Extended Bose–Hubbard model on the honeycomb lattice at fixed chemical potential: moment bootstrap

Each site of the infinite honeycomb lattice holds any number of bosons, n = b†b. A site has 3 neighbours.
H = −Σ_⟨ij⟩ (b_i†b_j + h.c.) + 8 Σ_⟨ij⟩ n_i n_j + 15 Σ n_i(n_i − 1) − 29 Σ n_i.
Bound e, the lowest energy per site over all particle numbers.

Bounds and proved ranges are rounded outwards (lower ends down, upper ends up). Gaps come from the rounded bounds.

For a first lower bound, dropping (b_i − b_j)†(b_i − b_j) ≥ 0 and n_i n_j ≥ 0 from every bond leaves 15n(n − 1) − 32n on each site. For n = 0, 1, 2, … this convex function starts 0, −32, −34, −6, 52, so e ≥ −34.

Trial states give the upper bounds −17 from mean-field theory, which has n = 1; −17.135 from a product of clusters of 4 sites. A pair gas starts from n = 1 everywhere, with energy −17. Exciting a bond to the normalized first-order correction to its two sites costs Δ = 22, with matrix element τ = 2. Let ψ be the square root of a distribution that excites disjoint bonds with weight y² each, y = 0.087. As ψ ≥ 0 and no off-diagonal element of H is positive, other hops can be dropped, and a bond that is excited with probability w adds at most w(Δ − 2τ/y). The monomer–dimer recursion gives w ≥ 0.007294. With 3/2 bonds per site that adds at most −0.262, so e ≤ −17.262.

The bootstrap works with the moments of a large periodic lattice's ground state, which stays a ground state when averaged over the space group, complex conjugation and the global phase. Let 1 be a neighbour of site 0, and average over the choices. Then
e = −29⟨n⟩ + 15⟨b†²b²⟩ − 3⟨b₀†b₁⟩ + 12⟨n₀n₁⟩.
Minimizing this under constraints that the ground state obeys gives a lower bound. For any operators O, the matrix ⟨O†O′⟩ is positive (positivity), and ⟨[H, O]⟩ = 0 (stationarity). As no O can lower the energy, the matrix G(O, O′) = ½⟨O†[H, O′] + O′†[H, O]⟩ is positive too (stability). For example,
G(b, b) = 29⟨n⟩ − 30⟨b†²b²⟩ + 3⟨b₀†b₁⟩ − 24⟨n₀n₁⟩
G(b†, b†) = −29 + 55⟨n⟩ + 30⟨b†²b²⟩ − 3⟨b₀†b₁⟩ + 24⟨n₀n₁⟩
G(n, n) = 3⟨b₀†b₁⟩
G(b², b²) = 28⟨b†²b²⟩ − 60⟨b†³b³⟩ + 6⟨b₀†²b₀b₁⟩ − 48⟨b₀†²b₁†b₀²b₁⟩
G(b†b², b†b²) = −⟨b†²b²⟩ − 61⟨b†³b³⟩ − 30⟨b†⁴b⁴⟩ + 6⟨b₀†²b₀b₁⟩ − 24⟨b₀†²b₁†b₀²b₁⟩ + 3⟨b₀†³b₀²b₁⟩ − 24⟨b₀†³b₁†b₀³b₁⟩
G(b†², b†²) = −56 + 344⟨n⟩ + 332⟨b†²b²⟩ + 60⟨b†³b³⟩ − 12⟨b₀†b₁⟩ + 192⟨n₀n₁⟩ − 6⟨b₀†²b₀b₁⟩ + 48⟨b₀†²b₁†b₀²b₁⟩
G(b, b†b²) = −⟨b†²b²⟩ − 30⟨b†³b³⟩ + 3⟨b₀†²b₀b₁⟩ − 24⟨b₀†²b₁†b₀²b₁⟩

The first rung is positivity for the operators 1, b₀², b₀³, and b, b† and n on site 0 and its 3 neighbours. Later rungs add stationarity and stability, which grow with the moments in use, and these groups of operators with their adjoints (not counting any that the first rung has):
hops (24 operators): b_i†b_j, n_j on bonds with an end within one step
far (30 operators): b within three steps
two-step (18 operators): b_i†b_k for two-step paths that contain site 0
cubics (104 operators): b_i, n_i b_i, n_i b_j, b_i†b_j² on the hops' bonds
pairs (37 operators): b_i², b_i b_j there
quartics (55 operators): b_i†²b_i², b_i†²b_i b_j, n_i n_j there
integers: ⟨O†(n₀ − m)(n₀ − m − 1)O′⟩ is positive, for m = 0…3 and O of degree 2 or less
Each dual certificate is checked in interval arithmetic. Its residual is controlled by a priori bounds ⟨b†ᵏbᵏ⟩ ≤ 2.1, 2.3, 1.4, 0.28, … for k = 1, 2, …, which follow from G(bᵏ, bᵏ) ≥ 0.

Each row keeps the earlier constraints. Where there was a choice, the first column shows the gap that each candidate would leave, and the best was taken. Gaps to −17.262 are relative to the size of the best trial state's retained hopping energy, which is 0.503.
gap if added | added | moments | largest matrix | e ≥ | gap | seconds (other candidates excluded)
– | first rung | 7 | 5 | −20.167 | 578% | 0.03
– | stationarity and stability | 15 | 5 | −20.167 | 578% | 0.03
hops 167%, far 578%, two-step 389%, cubics 276%, pairs 578%, quartics 576%, integers 520% | hops | 159 | 29 | −18.102 | 167% | 0.1
far 166%, two-step 152%, cubics 132%, pairs 139%, quartics 129%, integers 137% | quartics | 390 | 84 | −17.913 | 129% | 0.8
far 128%, two-step 122%, cubics 82%, pairs 120%, integers 50% | integers | 422 | 84 | −17.513 | 50% | 1
far 49%, two-step 40%, cubics 36%, pairs 44% | cubics | 1668 | 84 | −17.441 | 36% | 12
far 35%, two-step 28%, pairs 33% | two-step | 1983 | 102 | −17.402 | 28% | 22
far 27%, pairs 25% | pairs | 2103 | 102 | −17.386 | 25% | 30
– | far | 2284 | 102 | −17.384 | 24% | 34
The last rung has 113 stationarity equations. Its gap is 132%* without quartics, 129% without stability, 78% without integers, 52% without hops, 33% without two-step, 32% without cubics, 27% without pairs, 27% without stationarity and 25% without far. An asterisk means that the solver stalled short of the optimum, and the entry is the best that was certified with those constraints or some of them.

Some optimal moments of the first and last rungs follow. They are uncertified, and quantities at an optimum use their unrounded values. Extremizing a moment on the last rung, with the energy held below the best trial state's, proves a range for it. A dash marks a first-rung moment that isn't in e, or a range that wasn't calculated.
moment | first rung | last rung | proved range
⟨n⟩ | 0.92 | 0.95 | 0.86 to 1.01
⟨b†²b²⟩ | 0.00 | 0.05 | 0.02 to 0.13
⟨b₀†b₁⟩ | 0.92 | 0.28 | 0.15 to 0.40
⟨n₀n₁⟩ | 0.764 | 0.855 | –
⟨b†³b³⟩ | – | 0.003 | –
At the last optimum, G(b, b†b²)² ≤ G(b, b) G(b†b², b†b²) reads 0.0638² ≤ 6.32 × 0.213. The bounds leave open whether the density is exactly 1. In all, −17.384 ≤ e ≤ −17.262.

With stationarity, stability, hops, quartics and integers added, at other chemical potentials:
coefficient of Σ n | e ≥ | trial state's e | ⟨n⟩
−14 | −7.144 | −7.046 | 0.484 to 0.547
−43/2 | −11.41 | −10.79 | 0.49 to 0.89
−73/2 | −24.833 | −24.762 | 0.972 to 1.012
−44 | −32.37 | −32.26 | 0.99 to 1.12